Raising a lower bound for paired electrons, a few operators at a time: 8 electrons in 8 orbitals of vinyl fluoride

Vinyl fluoride (C₂H₃F, SMILES C=CF, with its heavy atoms numbered from the left). Bond lengths in Å: C1–C2 1.31; C2–F 1.34; C2–H6 1.08. We keep 8 electrons in 8 localized RHF/cc-pVDZ orbitals, and freeze the other 16. Filled in the mean field: 1 = σ(C2–F), 2 = σ(C1–C2), 3 = σ(C2–H6), 4 = π(C1–C2). Empty: 5 = π*(C1–C2), 6 = σ*(C2–F), 7 = σ*(C2–H6), 8 = σ*(C1–C2).

We keep only the states in which every orbital is empty or holds a pair (seniority zero), so that each orbital is a pseudospin. Let b_p remove the pair from orbital p, and n_p = b_p†b_p. Operators on different orbitals commute, b_p b_p = 0 and b_p b_p† = 1 − n_p. Then H = Σ ε_p n_p + Σ_(p<q) [V_pq n_p n_q + K_pq (b_p†b_q + b_q†b_p)], where ε is the energy of a pair, V the repulsion of two pairs and K the exchange integral. It is defined by these rounded values, in millihartree, and any others are zero.
ε1 = −7741, ε2 = −7783, ε3 = −6811, ε4 = −6079, ε5 = −5762, ε6 = −5906, ε7 = −5057, ε8 = −5176
V12 = 1553, V13 = 1550, V14 = 1377, V15 = 1560, V16 = 2547, V17 = 1572, V18 = 1580, V23 = 1620, V24 = 1977, V25 = 2037, V26 = 1825, V27 = 1646, V28 = 2470, V34 = 1446, V35 = 1577, V36 = 1751, V37 = 2298, V38 = 1642, V45 = 1597, V46 = 1545, V47 = 1439, V48 = 1964, V56 = 1711, V57 = 1570, V58 = 2016, V67 = 1770, V68 = 1830, V78 = 1665
K12 = 7, K13 = 9, K14 = 7, K15 = 10, K16 = 184, K17 = 12, K18 = 10, K23 = 12, K24 = 71, K25 = 25, K26 = 27, K27 = 18, K28 = 142, K34 = 18, K35 = 29, K36 = 27, K37 = 155, K38 = 20, K45 = 134, K46 = 15, K47 = 12, K48 = 29, K56 = 25, K57 = 21, K58 = 41, K67 = 27, K68 = 30, K78 = 21

E₀ is the lowest energy of this H for 4 pairs. Leaving out states can only raise the energy, so a lower bound for this H is not one for the whole active space. ⟨H⟩ is linear in the moments, the expectation values of normal-ordered products. As H is real, we can take the state to be real, so that a product and its adjoint have the same moment. Minimizing ⟨H⟩ over all values of the moments that meet a chosen set of necessary conditions is a semidefinite program, and gives a lower bound (the moment or sum-of-squares hierarchy, or bootstrap).

The conditions that we impose are:
- Products of occupations have the moments of some probability distribution over determinants with 4 pairs. Any other moment has the box bounds ±0.5.
- The square O†O has ⟨O†O⟩ ≥ 0 for every real combination O of the operators in a chosen basis, so that their moment matrix ⟨A†B⟩ is positive semidefinite. The basis can hold products of b, b† and n on up to two orbitals. The matrix has a block for each change in the number of pairs: b (with nb), b† (with nb†), b†b (with 1, n and nn), bb and b†b†. A moment enters the program when it first appears in H or in a condition, so a larger basis can bring new unknowns. So we test a candidate on the known part of its matrix, leaving out the operators whose products with it are new moments.

This H is small enough to diagonalize, so we do that first. To make a trial state, we take the main kets of the exact lowest state, and optimize and round their amplitudes. This trial state, which we don't normalize, gives an upper bound. Its kets list the orbitals that hold a pair.
ψ = 100|1 2 3 4⟩ − 19|1 2 3 5⟩ − 8|1 2 4 7⟩ − 7|2 3 4 6⟩ − 5|1 3 4 8⟩ + 2|1 2 5 7⟩ − |1 2 4 5⟩ − |1 2 4 6⟩ − |1 3 4 6⟩ + |2 3 5 6⟩ + |1 3 5 8⟩
Its energy is U ≈ −18950.813, and its correlation energy, counted from its first ket, is 60. The orbitals hold 1.99, 1.99, 1.99, 1.93, 0.07, 0.01, 0.01 and 0.00 electrons, each rounded separately. By the gap we mean U minus the lower bound, and by a gain or loss a rise or fall of the lower bound. We also use E₀ to judge our progress and decide when to stop.

We start with an empty basis. The bound is then −20029.

At each step we look for single operators or small groups that would rule out the current minimizer, and shortlist them, mainly by cheap estimates that use ψ. We try each candidate by solving again, and keep the one that raises the bound most per operator. Those that we show or work through are picked afterwards: the winner, and a sample that favours large gains and violations. Choices are made before rounding, and ties or very near ties are broken arbitrarily. Gains, losses and computed bounds follow from the rounded gaps, so a very small gain or loss shows as zero. Moments, matrix entries, weights and other diagnostics are each rounded from unrounded values, so they can disagree in the last digits, or show as zero when small. Numbers are computed in floating point unless they are called proved. Proved bounds are rounded outwards, and the windows between them come from the printed numbers, as do percentages. By the minimizer we mean the optimal moments, taken near their analytic centre if they aren't unique.

The dual solution is a certificate: it writes ⟨H⟩ as the bound plus nonnegative terms, such as weighted squares. A term's slack is its value in ψ, so the slacks add up to the gap and show where the bound, or ψ, falls short. In a tight certificate, an operator's square can therefore have a large weight only if the operator nearly annihilates ψ. A certificate's split into squares isn't unique, so squares that we quote in different places can come from different splits. In tables, O combines the new operators, and perhaps some already in the basis, so that its square has a negative average at the minimizer.

Step 1. The gap is 1078. We try 13 candidates, and show 8.
Terms with most slack, taking at most one from each block: 368(0.5 + ⟨b1†b6⟩) has 159; 310(0.5 + ⟨b3†b7⟩) has 130.
The off-diagonal moments that lower the minimizer's energy most, relative to ψ, are ⟨b1†b6⟩ = −0.5 (−0.07 in ψ; coefficient 368 in ⟨H⟩, counting every term with this moment), ⟨b3†b7⟩ = −0.5 (−0.08 in ψ; coefficient 310 in ⟨H⟩) and ⟨b2†b8⟩ = −0.5 (−0.05 in ψ; coefficient 284 in ⟨H⟩).
add | O | ⟨O†O⟩ | in ψ | gain
n1, b1†b6 | b1†b6 + 0.4 n1 | −0.24 | 0.11 | 170
b6†b1, n6 | n6 + 0.4 b6†b1 | −0.24 | 0.11 | 162
b1, b6 | b6 + 0.4 b1 | −0.24 | 0.11 | 161
b6, b7, b8 | b6 + b7 + b8 | −3.0 | 0.02 | 78
b1†, b2†, b4† | b1† + b2† + b4† | −3.0 | 0.04 | 85
b1†, n1b6† | b1† + 0.4 n1b6† | −0.24 | 0.11 | 170
b2†, b4†, b5† | b2† + b4† + 0.6 b5† | −1.8 | 0.16 | 205
b6†, n6b1† | n6b1† + 0.4 b6† | −0.24 | 0.11 | 170
We keep n1 and b1†b6. To see why b1†b6 and n1 go together, note that b1†b6|2 3 4 6⟩ = n1|1 2 3 4⟩. These kets have amplitudes −7 and 100 in ψ, so they cancel in b1†b6 + 0.07 n1. Its square averages to 0.000056 in ψ, against 0.0048 for b1†b6 alone. The new certificate has n1 in the square of b1†b6 + 0.07 n1, with weight 2490, and its cross terms with n1 supply all of the coefficient 368 of ⟨b1†b6⟩ in ⟨H⟩.

Step 2. The gap is 908. We try 15 candidates, and show 9.
(a) The minimizer has ⟨b1†b3⟩ = −0.5 (0.00 in ψ; coefficient 18 in ⟨H⟩), ⟨n1⟩ = 0.99, ⟨n3⟩ = 1 and ⟨n1n3⟩ = 0.99. For O = b1†b3 + 0.4 n1,
⟨O†O⟩ = [⟨n3⟩ − ⟨n1n3⟩] + 0.16⟨n1⟩ + 0.8⟨b1†b3⟩ = 0.01 + 0.16 − 0.40 = −0.23, against 0.16 in ψ.
Adding b1†b3 would bring in the new moment ⟨n1b3†b6⟩, and constrain ⟨b3†b6⟩ and ⟨b1†b3⟩, whose box-bound terms have slack 26 + 9 = 35. It gains 8.
(b) The minimizer has ⟨b2†b4⟩ = −0.5 (0.00 in ψ; coefficient 142 in ⟨H⟩), ⟨b4†b8⟩ = −0.5 (0.00 in ψ; coefficient 58 in ⟨H⟩), ⟨b2†b8⟩ = −0.5 (−0.05 in ψ; coefficient 284 in ⟨H⟩), ⟨n2⟩ = 1, ⟨n4⟩ = 1 and ⟨n8⟩ = 0. For O = b2† + b4† + 0.6 b8†,
⟨O†O⟩ = [1 − ⟨n2⟩] + [1 − ⟨n4⟩] + 0.36[1 − ⟨n8⟩] + 2⟨b2†b4⟩ + 1.2⟨b2†b8⟩ + 1.2⟨b4†b8⟩ = 0.00 + 0.00 + 0.36 − 1.00 − 0.60 − 0.60 = −1.84, against 0.34 in ψ.
Adding b2†, b4† and b8† would constrain ⟨b2†b8⟩, ⟨b2†b4⟩ and ⟨b4†b8⟩, whose box-bound terms have slack 128 + 71 + 29 = 228. They gain 228.
Gains from other candidates: b1†b4 → 6; n3 and b3†b7 → 142; b2, b5 and b8 → 196; b3, b6 and b7 → 192; b5, b7 and b8 → 83; b6, b7 and b8 → 78; b2†, b4† and b5† → 205.
We keep b2†, b4† and b8†. Note that b2†|1 3 4 8⟩ = b8†|1 2 3 4⟩. These kets have amplitudes −5 and 100 in ψ, so they cancel in b2† + 0.05 b8†. Its square averages to 0.00012 in ψ, against 0.0026 for b2† alone. The new certificate has b8† in the square of b2† + 0.2 b4† + 0.09 b8†, with weight 1515, and its cross terms with b8† supply all of the coefficient 284 of ⟨b2†b8⟩ in ⟨H⟩.

Step 3. The gap is 680. We try 31 candidates, and show 10.
(a) The minimizer has ⟨b7†b8⟩ = −0.5 (0.00 in ψ; coefficient 42 in ⟨H⟩), ⟨n8⟩ = 0 and ⟨n7n8⟩ = 0. For O = n8b7† + 0.4 b8†,
⟨O†O⟩ = [⟨n8⟩ − ⟨n7n8⟩] + 0.16[1 − ⟨n8⟩] + 0.8⟨b7†b8⟩ = 0.00 + 0.16 − 0.40 = −0.24, against 0.16 in ψ.
Adding n8b7† would bring in the new moments ⟨n8b2†b7⟩ and ⟨n8b4†b7⟩, and constrain ⟨b7†b8⟩, whose box-bound term has slack 21. It gains 21.
(b) The minimizer has ⟨b6†b7⟩ = −0.5 (0.00 in ψ; coefficient 54 in ⟨H⟩), ⟨b3†b6⟩ = −0.5 (−0.01 in ψ; coefficient 54 in ⟨H⟩), ⟨b3†b7⟩ = −0.5 (−0.08 in ψ; coefficient 310 in ⟨H⟩), ⟨n3⟩ = 1, ⟨n6⟩ = 0.01 and ⟨n7⟩ = 0. For O = b6 + b7 + 0.6 b3,
⟨O†O⟩ = ⟨n6⟩ + ⟨n7⟩ + 0.36⟨n3⟩ + 2⟨b6†b7⟩ + 1.2⟨b3†b6⟩ + 1.2⟨b3†b7⟩ = 0.01 + 0.00 + 0.36 − 1.00 − 0.60 − 0.60 = −1.83, against 0.26 in ψ.
Adding b3, b6 and b7 would constrain ⟨b3†b7⟩, ⟨b6†b7⟩ and ⟨b3†b6⟩, whose box-bound terms have slack 130 + 27 + 26 = 183. They gain 187.
(c) The minimizer has ⟨b2†b5⟩ = −0.5 (0.00 in ψ; coefficient 50 in ⟨H⟩), ⟨b4†b5⟩ = −0.5 (−0.18 in ψ; coefficient 268 in ⟨H⟩), ⟨n2⟩ = 0.99, ⟨n4⟩ = 1.00, ⟨n5⟩ = 0.01 and ⟨b2†b4⟩ = 0.00. For O = b2† + b4† + 0.7 b5†,
⟨O†O⟩ = [1 − ⟨n2⟩] + [1 − ⟨n4⟩] + 0.49[1 − ⟨n5⟩] + 2⟨b2†b4⟩ + 1.4⟨b2†b5⟩ + 1.4⟨b4†b5⟩ = 0.01 + 0.00 + 0.49 + 0.00 − 0.70 − 0.70 = −0.90, against 0.25 in ψ.
Adding b5† would constrain ⟨b4†b5⟩, ⟨b5†b8⟩ and ⟨b2†b5⟩, whose box-bound terms have slack 85 + 41 + 25 = 151. It gains 141.
Gains from other candidates: n3 and b3†b7 → 142; b1† → 23; b3† → 50; b3† and b5† → 219; b3†, b5† and b6† → 295; n8b3† → 20; n8b6† → 29.
We keep b5†. Note that b4†|1 2 3 5⟩ = b5†|1 2 3 4⟩. These kets have amplitudes −19 and 100 in ψ, so they cancel in b4† + 0.19 b5†. Its square averages to 0.00004 in ψ, against 0.035 for b4† alone. The new certificate has b5† in the square of b4† + 0.19 b5† + 0.19 b2† + 0.05 b8†, with weight 714, and its cross terms with b5† supply all of the coefficient 268 of ⟨b4†b5⟩ in ⟨H⟩.

Step 4. The gap is 539. We try 31 candidates, and show 12.
Terms with most slack: 310(0.5 + ⟨b3†b7⟩) has 130; 69(0.5 + ⟨b5†b8⟩) has 35.
(a) The minimizer has ⟨b1†b2⟩ = −0.5 (0.00 in ψ; coefficient 14 in ⟨H⟩), ⟨n1⟩ = 0.99 and ⟨n2⟩ = 0.99. For O = b1† + b2†,
⟨O†O⟩ = [1 − ⟨n1⟩] + [1 − ⟨n2⟩] + 2⟨b1†b2⟩ = 0.01 + 0.01 − 1.00 = −0.98, against 0.01 in ψ.
Adding b1† would constrain ⟨b1†b5⟩, ⟨b1†b8⟩, ⟨b1†b2⟩ and ⟨b1†b4⟩, whose box-bound terms have slack 10 + 10 + 7 + 7 = 34. It gains 32.
(b) The minimizer has ⟨b1†b2⟩ = −0.5 (0.00 in ψ; coefficient 14 in ⟨H⟩) and ⟨b1†b3⟩ = −0.5 (0.00 in ψ; coefficient 18 in ⟨H⟩). For A = b1†, B = b2†, C = b3† and D = b7†,
⟨A†A⟩ = 1 − ⟨n1⟩ = 0.01
⟨A†B⟩ = ⟨b1†b2⟩ = −0.5, ⟨B†B⟩ = 1 − ⟨n2⟩ = 0.01
⟨A†C⟩ = ⟨b1†b3⟩ = −0.5, ⟨B†C⟩ = ⟨b2†b3⟩ = −0.5, ⟨C†C⟩ = 1 − ⟨n3⟩ = 0
⟨A†D⟩ = ⟨b1†b7⟩ = −0.5, ⟨B†D⟩ = ⟨b2†b7⟩ = −0.5, ⟨C†D⟩ = ⟨b3†b7⟩ = −0.5, ⟨D†D⟩ = 1 − ⟨n7⟩ = 1
So O = A + B + C + 0.6D has ⟨O†O⟩ = −4.4, against 0.28 in ψ.
Adding b1†, b3† and b7† would constrain ⟨b3†b7⟩, ⟨b3†b5⟩, ⟨b5†b7⟩, ⟨b7†b8⟩ and 11 more, whose box-bound terms have slack 130 + 28 + 21 + 21 + 135 = 335. They gain 312, and separately they gain 32, 78 and 34.
(c) The minimizer has ⟨b3†b7⟩ = −0.5 (−0.08 in ψ; coefficient 310 in ⟨H⟩), ⟨n3⟩ = 1, ⟨n7⟩ = 0 and ⟨n3n7⟩ = 0. For O = b3†b7 + 0.4 n3,
⟨O†O⟩ = [⟨n7⟩ − ⟨n3n7⟩] + 0.16⟨n3⟩ + 0.8⟨b3†b7⟩ = 0.00 + 0.16 − 0.40 = −0.24, against 0.10 in ψ.
Adding n3 and b3†b7 would bring in the new moments ⟨n1b3†b7⟩, ⟨n3b1†b6⟩ and ⟨b1†b7†b3b6⟩, and constrain ⟨b3†b7⟩, whose box-bound term has slack 130. They gain 141, though neither helps alone.
Gains from other candidates: b1†b7 → 12; b3, b6 and b7 → 181; b3† → 78; b3†, b6† and b7† → 373; n4b1† → 7; n2b6† → 24; n2b7† → 16; n8b3† → 20; n8b5† → 33.
We keep b3†, b6† and b7†. The new certificate has b6† in the square of b2† + b3† + 0.97 b8† + 0.95 b6† + …, with weight 28, and its cross terms with b6† supply all of the coefficient 54 of ⟨b3†b6⟩ in ⟨H⟩.

Step 5. The gap is 165.9. We try 31 candidates, and show 8.
Slack in each block or other part of the certificate, leaving out any that rounds to zero: box bounds 79, determinants 4, b† 83.
Terms with most slack: the square of b2† + 0.89 b8† + 0.86 b6† + 0.83 b5† + … with weight 34 has 81.
(a) The minimizer has ⟨b1†b2⟩ = −0.5 (0.00 in ψ; coefficient 14 in ⟨H⟩), ⟨n1⟩ = 0.99 and ⟨n2⟩ = 0.99. For O = b1† + b2†,
⟨O†O⟩ = [1 − ⟨n1⟩] + [1 − ⟨n2⟩] + 2⟨b1†b2⟩ = 0.01 + 0.01 − 1.00 = −0.98, against 0.01 in ψ.
Adding b1† would constrain ⟨b1†b7⟩, ⟨b1†b5⟩, ⟨b1†b8⟩, ⟨b1†b3⟩ and 2 more, whose box-bound terms have slack 12 + 10 + 10 + 9 + 14 = 55. It gains 56.7.
(b) The minimizer has ⟨b5†b8⟩ = −0.5 (0.00 in ψ; coefficient 82 in ⟨H⟩), ⟨n5⟩ = 0.04, ⟨n8⟩ = 0 and ⟨n5n8⟩ = 0. For O = n5b8† + n8b5†,
⟨O†O⟩ = [⟨n5⟩ − ⟨n5n8⟩] + [⟨n8⟩ − ⟨n5n8⟩] + 2⟨b5†b8⟩ = 0.04 + 0.00 − 1.00 = −0.96, against 0.04 in ψ.
Adding n5b8† and n8b5† would bring in 10 new moments, and constrain ⟨b5†b8⟩, whose box-bound term has slack 14. They gain 17.3, and separately they gain 9.8 and 17.0.
(c) For O = b5 + b8,
⟨O†O⟩ = ⟨n5⟩ + ⟨n8⟩ + 2⟨b5†b8⟩ = 0.04 + 0.00 − 1.00 = −0.96, against 0.04 in ψ.
Adding b5 and b8 would constrain ⟨b5†b8⟩, whose box-bound term has slack 14. They gain 17.3.
Gains from other candidates: n5 and b5†b8 → 17.3; n2b1† → 7.0; n7b1† → 10.8; n7b5† → 0.7; n6b7† → 7.0.
We keep b1†. Note that b1†|2 3 4 6⟩ = b6†|1 2 3 4⟩. These kets have amplitudes −7 and 100 in ψ, so they cancel in b1† + 0.07 b6†. Its square averages to 0.000055 in ψ, against 0.0048 for b1† alone. The new certificate has b1† in the square of b1† + 0.08 b6† + 0.005 b7† + …, with weight 2394, and its cross terms with b1† supply all of the coefficient 24 of ⟨b1†b7⟩ in ⟨H⟩.

If a square averages to −v at the minimizer, forcing it up to zero should raise the bound by about kv²/2, where k is its stiffness. A new operator often gains more than that, since it allows other squares too. One extra solve gives the stiffness of every square: 1/k = gᵀ(∇²Φ)⁻¹g, where g is the gradient of that average with respect to the independent moments, and Φ = −μ Σ log det is the interior-point solver's barrier, summed over the blocks and scalar inequalities, at the central path's point with μ = gap/200. These estimates can be a poor guide, so we leave them out at steps where box bounds account for much of the gap, and out of a step's table, or its set of worked examples, if that has an estimate far above the gap.

Step 6. The gap is 109.2. We try 31 candidates, and show 10.
Terms with most slack: the square of b2† + 0.9 b6† + 0.9 b8† + 0.84 b5† + … with weight 33 has 80.
(a) The minimizer has ⟨b5†b8⟩ = −0.5 (0.00 in ψ; coefficient 82 in ⟨H⟩), ⟨n5⟩ = 0.04, ⟨n8⟩ = 0 and ⟨n5n8⟩ = 0. For O = n5 + b5†b8,
⟨O†O⟩ = ⟨n5⟩ + [⟨n8⟩ − ⟨n5n8⟩] + 2⟨b5†b8⟩ = 0.04 + 0.00 − 1.00 = −0.96, against 0.04 in ψ.
Adding n5 and b5†b8 would bring in the new moments ⟨n1b5†b8⟩, ⟨n5b1†b6⟩ and ⟨b1†b8†b5b6⟩, and give the enlarged matrix the lowest eigenvalue −0.48, whose eigenvector's square has stiffness 1600, which suggests a gain of 184, except that a gain can't exceed the gap. They gain 17.5, though neither helps alone.
(b) For O = n8b5† + 0.4 b8†,
⟨O†O⟩ = [⟨n8⟩ − ⟨n5n8⟩] + 0.16[1 − ⟨n8⟩] + 0.8⟨b5†b8⟩ = 0.00 + 0.16 − 0.40 = −0.24, against 0.16 in ψ.
Adding n8b5† would bring in 6 new moments, and give eigenvalue −0.24 and stiffness 2000, so we expect 58. It gains 17.2.
(c) For O = n5b8† + n8b5†,
⟨O†O⟩ = [⟨n5⟩ − ⟨n5n8⟩] + [⟨n8⟩ − ⟨n5n8⟩] + 2⟨b5†b8⟩ = 0.04 + 0.00 − 1.00 = −0.96, against 0.04 in ψ.
Adding n5b8† and n8b5† would bring in 12 new moments, and give eigenvalue −0.68 and stiffness 560, so we expect 129, except that a gain can't exceed the gap. They gain 17.5, and separately they gain 10.0 and 17.2.
Gains from other candidates: b8†b5 and n8 → 17.5; b5, b6 and b8 → 42.5; b5 and b8 → 17.5; n7b5† → 0.9; n6b8† → 3.6; n6b8† and n8b6† → 4.9; n8b6† → 4.8.
We keep n8b5†.

Step 7. The gap is 92.0. We try 29 candidates, and show 9.
Slack by part: box bounds 4, determinants 2, b† 86.
(a) The minimizer has ⟨b6†b8⟩ = −0.5 (0.00 in ψ; coefficient 60 in ⟨H⟩), ⟨b6†b7⟩ = −0.38 (0.00 in ψ; coefficient 54 in ⟨H⟩), ⟨b7†b8⟩ = −0.30 (0.00 in ψ; coefficient 42 in ⟨H⟩), ⟨n6⟩ = 0.01, ⟨n7⟩ = 0 and ⟨n8⟩ = 0.00. For O = b6 + b8 + 0.8 b7,
⟨O†O⟩ = ⟨n6⟩ + ⟨n8⟩ + 0.64⟨n7⟩ + 2⟨b6†b8⟩ + 1.6⟨b6†b7⟩ + 1.6⟨b7†b8⟩ = 0.01 + 0.00 + 0.00 − 1.00 − 0.61 − 0.48 = −2.08, against 0.01 in ψ.
Adding b6, b7 and b8 would give eigenvalue −0.79 and stiffness 200, so we expect 62. They gain 44.2.
(b) The minimizer has ⟨n6n8⟩ = 0. For O = n8b6† + 0.4 b8†,
⟨O†O⟩ = [⟨n8⟩ − ⟨n6n8⟩] + 0.16[1 − ⟨n8⟩] + 0.8⟨b6†b8⟩ = 0.00 + 0.16 − 0.40 = −0.24, against 0.16 in ψ.
Adding n8b6† would bring in 5 new moments, and give eigenvalue −0.25 and stiffness 520, so we expect 16. It gains 8.4.
Gains from other candidates: n6 and b6†b8 → 9.4; b8†b6 and n8 → 9.4; n6b5† → 3.6; n7b6† → 2.2; n6b8† → 7.4; n6b8† and n8b6† → 9.4; n7b8† → 1.5.
We keep b6, b7 and b8.

Step 8. The gap is 47.8. We try 30 candidates, and show 9.
Terms with most slack: 42(0.5 + ⟨b5†b6⟩) has 21; 32(0.5 + ⟨b5†b7⟩) has 16.
(a) The minimizer has ⟨b5†b7⟩ = −0.5 (0.00 in ψ; coefficient 42 in ⟨H⟩), ⟨n5⟩ = 0.04 and ⟨n7⟩ = 0.00. For O = b5 + b7,
⟨O†O⟩ = ⟨n5⟩ + ⟨n7⟩ + 2⟨b5†b7⟩ = 0.04 + 0.00 − 1.00 = −0.96, against 0.04 in ψ.
Adding b5 would constrain ⟨b5†b6⟩ and ⟨b5†b7⟩, whose box-bound terms have slack 20.9 + 16.2 = 37.1. It gains 37.6.
(b) The minimizer has ⟨b5†b8⟩ = −0.035 (0.00 in ψ; coefficient 82 in ⟨H⟩), ⟨n8⟩ = 0.001 and ⟨n5n8⟩ = 0. For O = n8b5† + 0.6 n5b8†,
⟨O†O⟩ = [⟨n8⟩ − ⟨n5n8⟩] + 0.36[⟨n5⟩ − ⟨n5n8⟩] + 1.2⟨b5†b8⟩ = 0.001 + 0.014 − 0.042 = −0.027, against 0.015 in ψ.
Adding n5b8† would bring in 6 new moments. It gains 1.2.
Gains from other candidates: n5 and b5†b6 → 20.8; n5 and b5†b7 → 16.1; b6†b5 and n6 → 20.3; n5b6† → 12.4; n5b6† and n6b5† → 20.8; n6b5† → 18.4; n5b7† → 9.3.
We keep b5. The new certificate has b5 in the square of b8 + 0.61 b6 + 0.47 b7 + 0.27 b5, with weight 129, and its cross terms with b5 supply 42 of the coefficient 50 of ⟨b5†b6⟩ in ⟨H⟩.

Step 9. The gap is 10.15. We try 32 candidates, and show 9.
Slack by part: determinants 1.0, b 4.0, b† 5.2.
Terms with most slack: the square of b2† + 0.47 b3† + 0.46 b4† + 0.35 b1† + … with weight 964 has 4.4; the square of b8 + 0.06 b6 + 0.06 b7 + 0.05 b5 with weight 964 has 2.6.
(a) The minimizer has ⟨b2†b8⟩ = −0.086 (−0.05 in ψ; coefficient 284 in ⟨H⟩), ⟨n8⟩ = 0.0000 (0.0025 in ψ) and ⟨n2n8⟩ = 0. For O = n8b2† + 0.1 b8†,
⟨O†O⟩ = [⟨n8⟩ − ⟨n2n8⟩] + 0.01[1 − ⟨n8⟩] + 0.2⟨b2†b8⟩ = 0.0000 + 0.0100 − 0.0172 = −0.0072, against 0.0026 in ψ.
Adding n8b2† would bring in 5 new moments, and give eigenvalue −0.012 and stiffness 43000, so we expect 3.1. It gains 4.35.
(b) The minimizer has ⟨n2⟩ = 0.99. For O = b8 + 0.1 b2,
⟨O†O⟩ = ⟨n8⟩ + 0.01⟨n2⟩ + 0.2⟨b2†b8⟩ = 0.0000 + 0.0099 − 0.0172 = −0.0073, against 0.0026 in ψ.
Adding b2 would give eigenvalue −0.0078 and stiffness 94000, so we expect 2.9. It gains 5.00.
(c) The minimizer has ⟨n7⟩ = 0.000 (0.006 in ψ), ⟨b3†b7⟩ = −0.094 (−0.080 in ψ; coefficient 310 in ⟨H⟩) and ⟨n3n7⟩ = 0. For O = n7b3† + 0.1 b7†,
⟨O†O⟩ = [⟨n7⟩ − ⟨n3n7⟩] + 0.01[1 − ⟨n7⟩] + 0.2⟨b3†b7⟩ = 0.0000 + 0.0100 − 0.0188 = −0.0088, against 0.00046 in ψ.
Adding n7b3† would bring in 7 new moments, and give eigenvalue −0.014 and stiffness 18000, so we expect 1.8. It gains 0.82.
Gains from other candidates: the constant and b2†b8 → 4.34; n3 and b3†b7 → 0.82; b8†b2 and n8 → 4.35; b4 → 1.12; n8b4† → 0.29; n6b5† → 0.04.
We keep b2. Note that b8|1 3 4 8⟩ = b2|1 2 3 4⟩. These kets have amplitudes −5 and 100 in ψ, so they cancel in b8 + 0.05 b2. Its square averages to 0.000029 in ψ, against 0.0025 for b8 alone. The new certificate has b2 in the square of b8 + 0.05 b2 + 0.05 b6 + 0.04 b7 + …, with weight 1023, and its cross terms with b2 supply 112 of the coefficient 284 of ⟨b2†b8⟩ in ⟨H⟩.

Step 10. The gap is 5.15. We try 27 candidates, and show 7.
Slack by part: determinants 0.6, b 1.6, b† 3.0.
Terms with most slack: the square of b3† + 0.88 b4† + 0.75 b1† + 0.59 b2† + … with weight 483 has 2.3; the square of b7 + 0.52 b8 + 0.45 b6 + 0.23 b5 + … with weight 108 has 1.1.
(a) The minimizer has ⟨n7⟩ = 0.000 (0.006 in ψ), ⟨b3†b7⟩ = −0.094 (−0.080 in ψ; coefficient 310 in ⟨H⟩) and ⟨n3⟩ = 0.99. For O = b7 + 0.1 b3,
⟨O†O⟩ = ⟨n7⟩ + 0.01⟨n3⟩ + 0.2⟨b3†b7⟩ = 0.0000 + 0.0099 − 0.0188 = −0.0089, against 0.00045 in ψ.
Adding b3 would give eigenvalue −0.0094 and stiffness 62000, so we expect 2.7. It gains 1.70.
(b) The minimizer has ⟨n3n7⟩ = 0. For O = n7b3† + 0.1 b7†,
⟨O†O⟩ = [⟨n7⟩ − ⟨n3n7⟩] + 0.01[1 − ⟨n7⟩] + 0.2⟨b3†b7⟩ = 0.0000 + 0.0100 − 0.0188 = −0.0088, against 0.00046 in ψ.
Adding n7b3† would bring in 7 new moments, and give eigenvalue −0.014 and stiffness 22000, so we expect 2.2. It gains 1.22.
(c) For O = b3†b7 + 0.1 n3,
⟨O†O⟩ = [⟨n7⟩ − ⟨n3n7⟩] + 0.01⟨n3⟩ + 0.2⟨b3†b7⟩ = 0.0000 + 0.0099 − 0.0188 = −0.0089, against 0.00045 in ψ.
Adding n3 and b3†b7 would bring in the new moments ⟨n1b3†b7⟩, ⟨n3b1†b6⟩ and ⟨b1†b7†b3b6⟩, and give eigenvalue −0.0086 and stiffness 55000, so we expect 2.0. They gain 1.22, though neither helps alone.
Gains from other candidates: the constant and b3†b7 → 1.21; b4 → 1.29; n5b6 → 0.31; n1b2† → 0.01.
We keep b3. The new certificate has b3 in the square of b7 + 0.53 b8 + 0.19 b6 + 0.09 b3 + …, with weight 185, and its cross terms with b3 supply 18 of the coefficient 40 of ⟨b3†b8⟩ in ⟨H⟩.

Step 11. The gap is 3.45. We try 27 candidates, and show 9.
Slack by part: determinants 0.42, b 0.72, b† 2.31.
(a) For A = n1b2† and B = b1†,
⟨A†A⟩ = ⟨n1⟩ − ⟨n1n2⟩ = 0
⟨A†B⟩ = ⟨b1†b2⟩ = 0.0014, ⟨B†B⟩ = 1 − ⟨n1⟩ = 0.006
So O = A − 0.2B has ⟨O†O⟩ = −0.00032, against 0.0025 in ψ.
Adding n1b2† would bring in 7 new moments, and give eigenvalue −0.00035 and stiffness 110000, so we expect 0.01. It gains 0.02.
(b) The minimizer has ⟨b5†b6⟩ = −0.014 (0.000 in ψ; coefficient 50 in ⟨H⟩), ⟨n4⟩ = 0.96, ⟨n5⟩ = 0.036, ⟨n6⟩ = 0.006, ⟨b4†b5⟩ = −0.181 and ⟨b4†b6⟩ = −0.016. For O = b5 + 0.9 b6 + 0.2 b4,
⟨O†O⟩ = ⟨n5⟩ + 0.81⟨n6⟩ + 0.04⟨n4⟩ + 1.8⟨b5†b6⟩ + 0.4⟨b4†b5⟩ + 0.36⟨b4†b6⟩ = 0.036 + 0.005 + 0.038 − 0.025 − 0.072 − 0.006 = −0.024, against 0.0044 in ψ.
Adding b4 would give eigenvalue −0.016 and stiffness 23000, so we expect 2.9. It gains 1.44.
(c) The minimizer has ⟨n2n8⟩ = 0.0029 (0.0000 in ψ), ⟨n8⟩ = 0.0029 and ⟨b2†b8⟩ = −0.054. For O = n8b2† + 0.05 b8†,
⟨O†O⟩ = [⟨n8⟩ − ⟨n2n8⟩] + 0.0025[1 − ⟨n8⟩] + 0.1⟨b2†b8⟩ = 0.0000 + 0.0025 − 0.0054 = −0.0029, against 0.00003 in ψ.
Adding n8b2† would bring in 5 new moments, and give eigenvalue −0.0046 and stiffness 45000, so we expect 0.48. It gains 0.10.
Gains from other candidates: n2 and b2†b8 → 0.10; n5 and b5†b6 → 0.19; b1 → 0.73; n5b4† → 0.03; n8b4† → 0.01; b4†b8† and b5†b8† → 0.01.
We keep b4.

Step 12. The gap is 2.008. We try 25 candidates, and show 13.
(a) The minimizer has ⟨n4n8⟩ = 0 (0.0024 in ψ). For A = b4†b8† and B = b5†b8†,
⟨A†A⟩ = 1 − ⟨n4⟩ − ⟨n8⟩ + ⟨n4n8⟩ = 0.0302
⟨A†B⟩ = ⟨b4†b5⟩ − ⟨n8b4†b5⟩ = −0.1781, ⟨B†B⟩ = 1 − ⟨n5⟩ − ⟨n8⟩ + ⟨n5n8⟩ = 0.963
So O = A + 0.2B has ⟨O†O⟩ = −0.0025, against 0.00013 in ψ.
Adding b4†b8† and b5†b8† would give eigenvalue −0.0026 and stiffness 85000, so we expect 0.29. They gain 0.126.
(b) The minimizer has ⟨b4†b6⟩ = −0.0129 (0.000 in ψ; coefficient 30 in ⟨H⟩), ⟨n1⟩ = 0.99, ⟨n4⟩ = 0.967, ⟨n5⟩ = 0.0339, ⟨n6⟩ = 0.0056, ⟨b1†b4⟩ = 0.002, ⟨b1†b5⟩ = −0.003, ⟨b1†b6⟩ = −0.0742, ⟨b4†b5⟩ = −0.1787 and ⟨b5†b6⟩ = 0.0009. For O = b6 + 0.7 b5 + 0.15 b4 + 0.08 b1,
⟨O†O⟩ = ⟨n6⟩ + 0.49⟨n5⟩ + 0.0225⟨n4⟩ + 0.0064⟨n1⟩ + 1.4⟨b5†b6⟩ + 0.3⟨b4†b6⟩ + 0.16⟨b1†b6⟩ + 0.21⟨b4†b5⟩ + 0.112⟨b1†b5⟩ + 0.024⟨b1†b4⟩ = 0.0503 (diagonal) − 0.0523 (cross terms) = −0.0020, against 0.00085 in ψ.
Adding b1 would give eigenvalue −0.0022 and stiffness 140000, so we expect 0.34. It gains 0.366.
(c) The minimizer has ⟨n4n5⟩ = 0.0036 (0.000 in ψ). For O = n5b4† + 0.2 b5†,
⟨O†O⟩ = [⟨n5⟩ − ⟨n4n5⟩] + 0.04[1 − ⟨n5⟩] + 0.4⟨b4†b5⟩ = 0.0303 + 0.0386 − 0.0715 = −0.0026, against 0.00013 in ψ.
Adding n5b4† would bring in 6 new moments, and give eigenvalue −0.0042 and stiffness 26000, so we expect 0.23. It gains 0.093.
Gains from other candidates: the constant and b2†b8 → 0.099; the constant and b4†b5 → 0.051; n2 and b2†b8 → 0.100; n4 and b4†b5 → 0.093; n8b4 → 0.000; n1b2† and n2b1† → 0.040; n3b1† → 0.000; n3b2† → 0.009; n8b2† → 0.100; n8b4† → 0.126.
We keep b1.

Step 13. The gap is 1.642. We try 23 candidates, and show 7.
Slack by part: determinants 0.32, b 0.39, b† 0.93.
Terms with most slack: the square of b2† + 0.95 b3† + 0.92 b1† + 0.4 b4† + … with weight 537 has 0.63; the square of b8 + 0.44 b6 + 0.24 b7 + 0.06 b2 + … with weight 749 has 0.31; 71⟨n1n3n4n8⟩ has 0.17.
add | lowest eigenvector of the enlarged matrix | eigenvalue −v | eigenvector's square in ψ | k | kv²/2 | gain
1, b2†b8 | b2†b8 + 0.05 | −0.0029 | 0.00006 | 65000 | 0.27 | 0.111
n2, b2†b8 | b2†b8 + 0.05 n2 | −0.0030 | 0.00005 | 64000 | 0.29 | 0.111
n2b8 | 0.8 b8 − 0.5 n2b8 + 0.05 b2 | −0.0018 | 0.00004 | 170000 | 0.28 | 0.111
n4b5 | 0.8 b5 − 0.5 n4b5 + 0.2 b4 | −0.0017 | 0.00006 | 170000 | 0.25 | 0.110
n8b2† | 0.9 n8b2† + 0.5 b2† + 0.07 b8† + … | −0.0047 | 0.00013 | 25000 | 0.28 | 0.111
n5b4† | 0.8 n5b4† + 0.5 b4† + 0.2 b5† + … | −0.0044 | 0.00013 | 27000 | 0.26 | 0.110
n8b4† | 0.8 b4† − 0.5 n8b4† + 0.2 b5† − 0.06 n8b5† + … | −0.0017 | 0.00006 | 280000 | 0.40 | 0.160
We keep n8b4†.

With 20 operators added, the bound is −18952.295 and the gap is 1.482. We stop here, because little is left to gain in this way.

Gains from completing one block: b†b → 0.383; b → 0.379; b† → 0.379; bb → 0.020; b†b† → 0.000.
Putting every allowed operator into the basis would leave a gap of 1.099.

To see which of the first 12 choices still matter, we take each out of the final basis in turn:
operators | gain when added | loss if removed now
n1, b1†b6 | 170 | 0.000
b2†, b4†, b8† | 228 | 88.8
b5† | 141 | 1.67
b3†, b6†, b7† | 373 | 27.51
b1† | 56.7 | 13.81
n8b5† | 17.2 | 0.160
b6, b7, b8 | 44.2 | 90.5
b5 | 37.6 | 38.2
b2 | 5.00 | 5.74
b3 | 1.70 | 1.91
b4 | 1.44 | 1.219
b1 | 0.366 | 0.400

A cheaper search takes the candidate with the highest score per operator at each step, without trying the others. Let −v be the lowest eigenvalue that the candidate's block would have at the minimizer, and s the average in ψ of that eigenvector's square. From the same start, each score picks up to 14 operators, and stops sooner if it finds no candidate that fits. These are its picks, and the gap after each:
By the violation v: b5, b6 and b7 → 1005; b8 → 913; b1 → 720; b4 → 552; b2 → 341; b3 → 101.5; b2†, b3† and b4† → 27.20; b1† → 15.86; b6† → 7.09; b5† → 5.98.
By the relative violation v/(v + s): n6 and b6†b8 → 1048; b6†b7 → 1021; b7†b8 → 1000; b6†b5 → 975; b5†b8 → 934; b5†b7 → 913; b6†b1 → 752; b1†b8 → 742; b1†b7 → 730; b1†b5 → 720; n1n6 → 711; b6†b3 → 684; b3†b8 → 665.
By their product v²/(v + s): b6, b7 and b8 → 1000; b5 → 913; b4 → 749; b1, b2 and b3 → 101.5; b2†, b3† and b4† → 27.20; b1† → 15.86; b6† → 7.09; b5† → 5.98.
The search above left 47.8 after 14 operators.

For a proof in whole numbers, we take the conditions that we chose, and leave out operators or split blocks wherever that loses little. We then search for whole numbers near their sum-of-squares certificate for 10⟨H⟩, by lattice reduction and simulated annealing. Each Gram matrix Z below is given by its lower triangle. It is positive semidefinite, since in Gaussian elimination every pivot is positive, and so Σ Z_AB ⟨A†B⟩ ≥ 0.

b8: 13141
b6: 287 8401
b7: 196 249 4399
b5: 388 233 178 1533
b4: 206 104 57 288 56
b1: 58 620 33 22 9 46
b2: 693 107 53 33 14 10 38
b3: 119 115 381 34 10 10 11 35
Pivots: 13141, 8395, 4389, 1509, 0.04, 0.09, 0.03, 0.07

b1†: 16320
b3†: 80 13655
b2†: 60 109 13210
b4†: 61 170 696 5633
n8b4†: 0 0 0 −1793 2767
n8b5†: 0 0 0 −384 714 219
b5†: 78 256 217 1052 −330 −71 201
b7†: 87 1169 127 63 0 0 32 102
b6†: 1220 155 163 46 0 0 17 21 95
b8†: 42 81 727 85 −1 0 22 14 13 41
Pivots: 16320, 13655, 13209, 5594, 2192, 33, 0.02, 0.07, 0.05, 0.0002

Subtract the averages of all these from 10⟨H⟩. For example, these coefficients of 10⟨H⟩ split as follows:
⟨b1†b6⟩: 3680 = 1240 (b) + 2440 (b†)
⟨b2†b6⟩: 540 = 214 (b) + 326 (b†)
⟨b2†b8⟩: 2840 = 1386 (b) + 1454 (b†)
⟨b3†b4⟩: 360 = 20 (b) + 340 (b†)
⟨b3†b5⟩: 580 = 68 (b) + 512 (b†)
⟨b3†b6⟩: 540 = 230 (b) + 310 (b†)
⟨b3†b7⟩: 3100 = 762 (b) + 2338 (b†)
⟨b4†b5⟩: 2680 = 576 (b) + 2104 (b†)
⟨b5†b7⟩: 420 = 356 (b) + 64 (b†)
⟨b6†b7⟩: 540 = 498 (b) + 42 (b†)
The part of the remainder that has only occupations is −49257 − 61136⟨n1⟩ − 64658⟨n2⟩ − 54490⟨n3⟩ − 55213⟨n4⟩ − 58952⟨n5⟩ − 67366⟨n6⟩ − 54867⟨n7⟩ − 64118⟨n8⟩ + 15530⟨n1n2⟩ + 15500⟨n1n3⟩ + 13770⟨n1n4⟩ + 15600⟨n1n5⟩ + 25470⟨n1n6⟩ + 15720⟨n1n7⟩ + 15800⟨n1n8⟩ + 16200⟨n2n3⟩ + 19770⟨n2n4⟩ + 20370⟨n2n5⟩ + 18250⟨n2n6⟩ + 16460⟨n2n7⟩ + 24700⟨n2n8⟩ + 14460⟨n3n4⟩ + 15770⟨n3n5⟩ + 17510⟨n3n6⟩ + 22980⟨n3n7⟩ + 16420⟨n3n8⟩ + 15970⟨n4n5⟩ + 15450⟨n4n6⟩ + 14390⟨n4n7⟩ + 18821⟨n4n8⟩ + 17110⟨n5n6⟩ + 15700⟨n5n7⟩ + 20237⟨n5n8⟩ + 17700⟨n6n7⟩ + 18300⟨n6n8⟩ + 16650⟨n7n8⟩.
Its lowest values on determinants are −189524 on n1n2n3n4, −189523 on n1n2n3n5, −189513 on n2n3n5n6, −189510 on n2n5n6n7, −189510 on n4n6n7n8 and −189509 on n1n2n3n8.
Every other moment cancels.
So E₀ ≥ −189524/10. The computed bound was −18952.295, so this shorter proof gives up 0.105.

With the trial state, we have proved −18952.400 ≤ E₀ ≤ −18950.813, a window of 1.587, or 2.6% of ψ's correlation energy. Our earlier diagonalization gave E₀ ≈ −18951.912, so the lower bound is off by 0.488 and the upper by 1.099.